Seven particles with a Gaussian well: the lowest level of each permutation symmetry

Seven particles of equal mass move in the three-dimensional continuum at zero total momentum, with H = Σpᵢ²/2m + Σv(rᵢⱼ) over 21 pairs and v(r) = −20 exp(−r²). Units are ħ = m = 1. Functions of their positions are sorted by Young diagrams, from the symmetric [7] to the antisymmetric [1,1,1,1,1,1,1]. Bound the bottom E of the spectrum for each diagram. Which orderings follow?

Bounds and ranges are rounded outwards (lower ends down, upper ends up). Gaps come from the printed numbers.

Pairs. At zero total momentum H is the sum over pairs of ap² + v with a = 2/7 (Hall–Post), so an even pair is above that operator's lowest even level, and an odd pair above its lowest odd one (0 if there is none). These are at least −13.38 and −9.37. On average, even pairs outnumber odd ones by the diagram's content, Σ(column − row).
Stars. H is also half the sum, over each choice of a central particle, of the others moving independently around it in ap² + v with a = 1/6 (Lévy-Leblond). They must fill its levels as if each column of the diagram were one kind of fermion. Let Fₙ be the sum of the lowest n states; labels such as 1p count the levels within a partial wave. A column of length n then contributes [(7 − n)Fₙ + nFₙ₋₁]/2. The lowest states are at or above −14.85 (1s), −11.63 (1p ×3), −8.88 (2s) and −8.62 (1d ×5).
diagram | content | even, odd pairs | pairs: E ≥
[7] | 21 | 21, 0 | −281.0
[6,1] | 14 | 17.5, 3.5 | −267.0
[5,2] | 9 | 15, 6 | −257.0
[5,1,1] | 7 | 14, 7 | −253.0
[4,3] | 6 | 13.5, 7.5 | −251.0
[4,2,1] | 3 | 12, 9 | −244.9
[4,1,1,1] | 0 | 10.5, 10.5 | −238.9
[3,3,1] | 1 | 11, 10 | −240.9
[3,2,2] | −1 | 10, 11 | −236.9
[3,2,1,1] | −3 | 9, 12 | −232.9
[3,1,1,1,1] | −7 | 7, 14 | −224.9
[2,2,2,1] | −6 | 7.5, 13.5 | −226.9
[2,2,1,1,1] | −9 | 6, 15 | −220.9
[2,1,1,1,1,1] | −14 | 3.5, 17.5 | −210.9
[1,1,1,1,1,1,1] | −21 | 0, 21 | −196.8
Stars beat pairs for none of these; for [1,1,1,1,1,1,1] they give 3.5 F₆ ≥ −235.4.

Upper bounds come from one determinant for each column, a product that has exactly that symmetry because the columns fill nested sets of oscillator orbitals, the lowest being exp(−r²/2s), filled in the order x, y, z, xx, xy, xz, yy, …. With Q quanta, their internal kinetic energy is (Q + 9)/2s, and their potential energy is a sum of Talmi integrals Iₖ, the means of v in the densities r²ᵏ exp(−r²/2s). As v is concave in r², any tangent α + λr² lies above it, and that solvable problem bounds E from the same side (envelope theory). The gap to the best lower bound is relative to the size of the lower bound.
diagram | Q | ⟨V⟩ | s | E ≤ | envelope: E ≤ | gap
[7] | 0 | 21I₀ | 0.0705 | −280.7 | −276.3 | 0.11%
[6,1] | 1 | (35/2)I₀ + (7/2)I₁ | 0.0718 | −266.6 | −261.3 | 0.15%
[5,2] | 2 | (59/4)I₀ + (11/2)I₁ + (3/4)I₂ | 0.0732 | −252.6 | −246.4 | 1.7%
[5,1,1] | 2 | 14I₀ + 7I₁ | 0.073 | −252.4 | −246.4 | 0.24%
[4,3] | 3 | (51/4)I₀ + 6I₁ + (9/4)I₂ | 0.0746 | −238.9 | −231.7 | 4.8%
[4,2,1] | 3 | (23/2)I₀ + (17/2)I₁ + I₂ | 0.0743 | −238.6 | −231.7 | 2.6%
[4,1,1,1] | 3 | (21/2)I₀ + (21/2)I₁ | 0.0741 | −238.3 | −231.7 | 0.25%
[3,3,1] | 4 | (39/4)I₀ + (17/2)I₁ + (11/4)I₂ | 0.0757 | −225.0 | −217.2 | 6.6%
[3,2,2] | 4 | 9I₀ + 10I₁ + 2I₂ | 0.0755 | −224.8 | −217.2 | 5.1%
[3,2,1,1] | 4 | (33/4)I₀ + (23/2)I₁ + (5/4)I₂ | 0.0753 | −224.6 | −217.2 | 3.6%
[3,1,1,1,1] | 5 | (27/4)I₀ + (109/8)I₁ − 2I₂ + (21/8)I₃ | 0.0772 | −211.7 | −202.9 | 5.9%
[2,2,2,1] | 5 | 6I₀ + (25/2)I₁ + (5/2)I₂ | 0.0765 | −210.9 | −202.9 | 7.1%
[2,2,1,1,1] | 6 | (81/16)I₀ + (231/16)I₁ − (33/16)I₂ + (57/16)I₃ | 0.0786 | −198.5 | −188.8 | 10%
[2,1,1,1,1,1] | 7 | (25/8)I₀ + (67/4)I₁ − (35/8)I₂ + (11/2)I₃ | 0.08 | −185.5 | −174.9 | 12%
[1,1,1,1,1,1,1] | 9 | (157/8)I₁ − (31/4)I₂ + (73/8)I₃ | 0.0829 | −159.8 | −147.8 | 19%

What follows. The bounds order 84 of the 105 pairs of diagrams, through chains of these steps: [7] is below [6,1]; [6,1] is below [5,2] and [5,1,1]; [5,2] and [5,1,1] are below [4,3], [4,2,1], [4,1,1,1] and [3,3,1]; [4,3], [4,2,1] and [4,1,1,1] are below [3,2,2], [3,2,1,1], [3,1,1,1,1] and [2,2,2,1]; [3,3,1] is below [3,1,1,1,1] and [2,2,1,1,1]; [3,2,2] and [3,2,1,1] are below [2,2,1,1,1] and [2,1,1,1,1,1]; and more. Among them are [5,1,1] < [4,3] and [4,1,1,1] < [3,2,2], where neither diagram comes from the other by moving boxes downwards. The step from [7] to [6,1] costs between 13.70 and 14.40.